Bottom of the lowest band, from local energies, in a face-centred cubic lattice with space group Fd3̄c

A particle in the infinite continuum has H = −∇² + V, where

V = 4 C₁ + 0.3 C₂
C₁ = cos 2x cos 2y cos 2z
C₂ = cos(5x + 3y + z) + cos(5x + 3y − z) − cos(5x − 3y + z) + cos(5x − 3y − z) − cos(5x + y + 3z) + cos(5x + y − 3z) − cos(5x − y + 3z) − cos(5x − y − 3z) + cyclic

Lengths are in units of a/2π and energies of (2πħ/a)²/2m, for a cube of side a. Reciprocal vectors G = (h, j, l) have integer entries that are all even or all odd, and |G|² = h² + j² + l². Bound the least energy E₀, which is measured from V's mean. “+ cyclic” adds the two images, under x → y → z → x, of all the terms before it in its sum.

Bounds and percentage ranges are rounded outwards (lower limits down, upper ones up). Percentages come from the printed numbers.

Term by term V ≥ −(4×1 + 0.3×24) = −11.2, and subdividing the cell proves V ≥ v = −4.43. To improve on E₀ ≥ −4.43, write H = (∇ + ∇S)†·(∇ + ∇S) + ε, with S real and periodic. Here ε = V + ∇²S − |∇S|² is the local energy of exp(−S). The first term is nonnegative and annihilates exp(−S), so min ε ≤ E₀ ≤ max ε (Barta).

Build S from C₁. Each symmetrized wave C below has −∇²C = tC, so its coefficient in ∇Cᵢ·∇Cⱼ is that in CᵢCⱼ times (tᵢ + tⱼ − t)/2.

wave | t | size at most
C₁ | 12 | 1
C₂ | 35 | 24
C₃ = cos 4x + cos 4y + cos 4z | 16 | 3
C₄ = cos(4x + 4y) + cos(4x − 4y) + cyclic | 32 | 6
C₅ = cos 4x cos 4y cos 4z | 48 | 1

C₁² = 1/8 + (1/8) C₃ + (1/16) C₄ + (1/8) C₅, so |∇C₁|² = 3/2 + (1/2) C₃ − (1/4) C₄ − (3/2) C₅

For S = s₁C₁, ε has mean −1.5 s₁², and its terms include C₁ times 4 − 12 s₁ and C₂ times 0.3.

The coefficient 1/3 would make ∇²S cancel those terms of V. Tuned for a term-by-term estimate, S = 0.33 C₁ gives
ε = −0.16335 + 0.04 C₁ + 0.3 C₂ − 0.05445 C₃ + 0.027225 C₄ + 0.16335 C₅.
The waves add up to at most 7.7301 in size, so E₀ ≥ −7.894, which is no better than v.

Tuned for the true minimum, S = 0.47 C₁ gives
ε = −0.33135 − 1.64 C₁ + 0.3 C₂ − 0.11045 C₃ + 0.055225 C₄ + 0.33135 C₅.
Subdivision proves −3.065 ≤ ε ≤ 3.21 everywhere.

Since min ε is concave in S, it can be maximized numerically, and then proved by subdivision. The listed waves join S in order of their terms' sizes in the last ε above. The shortfall is measured from the upper end of −0.2011 ≤ E₀ ≤ −0.2010, which Ritz's method and a Schur complement give in 525 fully symmetric functions (the ground state is positive, so it has that symmetry).

waves in S | rounded coefficient of C₁ | E₀ ≥ | relative shortfall | time
C₁ | 0.47 | −3.065 | 1425% | 0.9 s
+ C₂, C₃ | 0.32 | −0.409 | 103% | 0.7 s
+ C₄, C₅ | 0.34 | −0.372 | 85% | 0.7 s
+ 5 more from the previous row's ε | 0.34 | −0.266 | 32% | 1.0 s

Add one wave to C₁ and optimize again. C₂ with a rounded coefficient of 0.0084 gives E₀ ≥ −0.521 (removing 89% of the shortfall) and C₄ with 0.012 gives −2.646 (15%). C₃ and C₅ each remove little or nothing.

Second-order perturbation theory gives −4²×(1/8)/12 − 0.3²×12/35 ≈ −0.1975, which is provably too high, by 1.7% to 1.8% of |E₀|.